Is there a bond in the 6gπ state of LiH³⁺?

An electron in ℝ³ has H = −½Δ − 3/r_A − 1/r_B in atomic units, with A and B fixed R apart. In ξ = (r_A+r_B)/R and η = (r_B−r_A)/R, the level that becomes 6g in the united atom, 6gπ, has axial angular momentum m = 1, one node in ξ and 3 nodes in η. With its energy E(R), does W = E + 3/R have a well, or dip under its limit at infinite R?

Bounds are rounded outwards (lower ones down, upper ones up), with distances after "good to" rounded up. The percentage and the limit on t come from the printed numbers, and are rounded down.

3pπ, 4dπ, 5fπ and 6gπ never cross, so at large R they end at −1/2 (n = 3 on A), −9/32 (n = 4 on A), −9/50 (n = 5 on A) and −1/8 (n = 6 on A), 6gπ with parabolic numbers n₁ = 1, n₂ = 3. There W ≈ −1/8 + 2/R − 6/R² + 22/R³ (uncertified), which repels at long range through the charges 1 and 2 of the fragments.

With E = −2p²/R², 2r_Ar_B(H−E) is the sum of X = −∂(ξ²−1)∂ + 1/(ξ²−1) + p²(ξ²−1) − 4Rξ on ξ > 1 and Y = −∂(1−η²)∂ + 1/(1−η²) + p²(1−η²) − 2Rη on |η| < 1. X's second eigenvalue α and Y's fourth β grow with p and cancel at the level, so 6gπ lies above a trial energy exactly when α + β > 0 there. On Laguerre and Legendre series, X and Y are diagonal plus a sum of squares. Dropping the squares beyond a cut gives exact floors under α and β, and zeroing the coefficients beyond it gives ceilings. At R = 19, cuts at N Laguerre and L Legendre terms give:
N | L | W ≥ | W ≤ | above −1/8?
3 | 5 | −0.2090 | −0.0202 | undecided
3 | 7 | −0.0991 | −0.0315 | yes
3 | 9 | −0.0457 | −0.0358 | yes
4 | 11 | −0.0378 | −0.0374 | yes

By the virial theorem the product RE falls as R grows, with slope −⟨−½Δ⟩. So a floor under E at R keeps W ≥ −1/8 inwards as far as (RE + 3)/(−1/8). From R = 150:
E(150) ≥ −0.132, so RW ≥ 150×(−0.132) + 3 = −16.8, good to 135.
E(135) ≥ −0.133, so RW ≥ 135×(−0.133) + 3 = −14.955, good to 120.
E(120) ≥ −0.134, so RW ≥ 120×(−0.134) + 3 = −13.08, good to 105.
E(105) ≥ −0.136, so RW ≥ 105×(−0.136) + 3 = −11.28, good to 91.
E(91) ≥ −0.137, so RW ≥ 91×(−0.137) + 3 = −9.467, good to 76.
E(76) ≥ −0.14, so RW ≥ 76×(−0.14) + 3 = −7.64, good to 62.
E(62) ≥ −0.143, so RW ≥ 62×(−0.143) + 3 = −5.866, good to 47.
E(47) ≥ −0.149, so RW ≥ 47×(−0.149) + 3 = −4.003, good to 33.
E(33) ≥ −0.161, so RW ≥ 33×(−0.161) + 3 = −2.313, good to 19.
E(19) ≥ −0.196, so RW ≥ 19×(−0.196) + 3 = −0.724, good to 6.
E(6) ≥ −0.24, so RW ≥ 6×(−0.24) + 3 = 1.56, which isn't negative.
These 11 steps (90 ms) prove W ≥ −1/8 for all R ≤ 150. They exclude neither a well above −1/8 nor one beyond 150. The 2/R alone would allow steps of 2/(1/8) ≈ 16; the first is 15, and the shortest but the last 13.

At R = 19, E ≤ −0.19541 lies at least 0.0704 under −1/8, which is at least 44.5% of the repulsion 3/19. Multiplying both charges by t and dividing R by t multiplies E by t² and the repulsion by t³, so 6gπ would dip under its limit for t < 0.445.